A Delsarte–Yudin test of the axes through an eigenspace embedding of the point graph of a generalized quadrangle of order (4, 2) as a ground state of 1/(r² + 2) on ℝP²³

N = 45 undirected axes in ℝ²⁴ act as classical particles. Two at an angle θ have the distance r = sin θ. The energy E sums 1/(r² + 2) over all 990 pairs, and E₀ is its minimum. The candidate is the axes through the vertices of the point graph of a generalized quadrangle of order (4, 2), which is distance-regular with intersection array {12, 8; 1, 3}, projected on the eigenspace −3 of its adjacency matrix and normalized.

Bounds are rounded outwards (lower ones down, upper ones up). Unlike other decimals, differences from a bound (also as percentages) use its printed value.

A vertex has 12, 32 others at graph distances 1, 2. The eigenvalue equation for the inner products t_i at distance i reads 12t₁ = −3, 1 + 3t₁ + 8t₂ = −3t₁, so they are −1/4, 1/16. Their squares sum to 15/8 over all vertices, which confirms the dimension 45/(15/8) = 24. For axes these inner products are squared.

With t = cos²θ, a pair has f(t) = 1/(3 − t). The zonal polynomials of ℝP²³ are P₁ = (24t − 1)/23, P₂ = (728t² − 156t + 3)/575, P₃ = (1792t³ − 840t² + 84t − 1)/1035, … Decimals are calculated from unrounded values, and then rounded.
t | partners n | f | P₁ | P₂ | P₃
1/256 | 32 | 256/767 | −29/736 | 787/188416 | −997/1507328
1/16 | 12 | 16/47 | 1/46 | −5/736 | 1/736
So E/N = ½ Σ n f = 266144/36049. The candidate's structure factors S_k = 1 + Σ n P_k are S₁ = 0, S₂ = 6195/5888, S₃ = 46875/47104, so it's a 1-design. Any configuration's S_k are sums of squares, and for h = Σ c_k P_k,
2E/N = 45c₀ − h(1) + Σ n (f − h) + Σ_(k≥1) c_k S_k.
A bound needs h ≤ f and c₁, c₂, … ≥ 0.

Interpolating f at its own 1/256, 1/256, 1/16, 1/16 gives Newton coefficients 256/767, 65536/588289, 0.037923755, 0.012910214, and h = 0.33815201 + 0.11474592 P₁ + 0.034016359 P₂ + 0.0074565133 P₃. It proves E₀/N ≥ 7.36123, and misses the candidate by (c₂S₂ + c₃S₃)/2 ≈ 0.0216.

With S₁ = 0 the 44 partners have the mean t = 7/352, so Jensen's inequality suggests a tangent nearby. At t = 1/50, f = 50/149 and f′ = 2500/22201, so the tangent is h = 45025/133206 + (14375/133206) P₁. The slack f − h = (2500/22201)(t − 1/50)²/(3 − t) is nonnegative on [0, 1). Hence E₀/N ≥ (45c₀ − h(1))/2 = (45 × 45025/133206 − 9900/22201)/2, and
7.382268 ≤ E₀/N ≤ 7.382841.

These bounds differ by 0.000573, which is 1.0% of the 0.0565 saved over random positions. Of the slack, 27.3% comes from t = 1/256 and 72.7% from t = 1/16. The candidate is not a ground state: numerical descent reaches a verified E/N ≤ 7.382306, which is below the candidate's E/N by 0.000534, or 93% of the gap. So 7.382268 ≤ E₀/N ≤ 7.382306.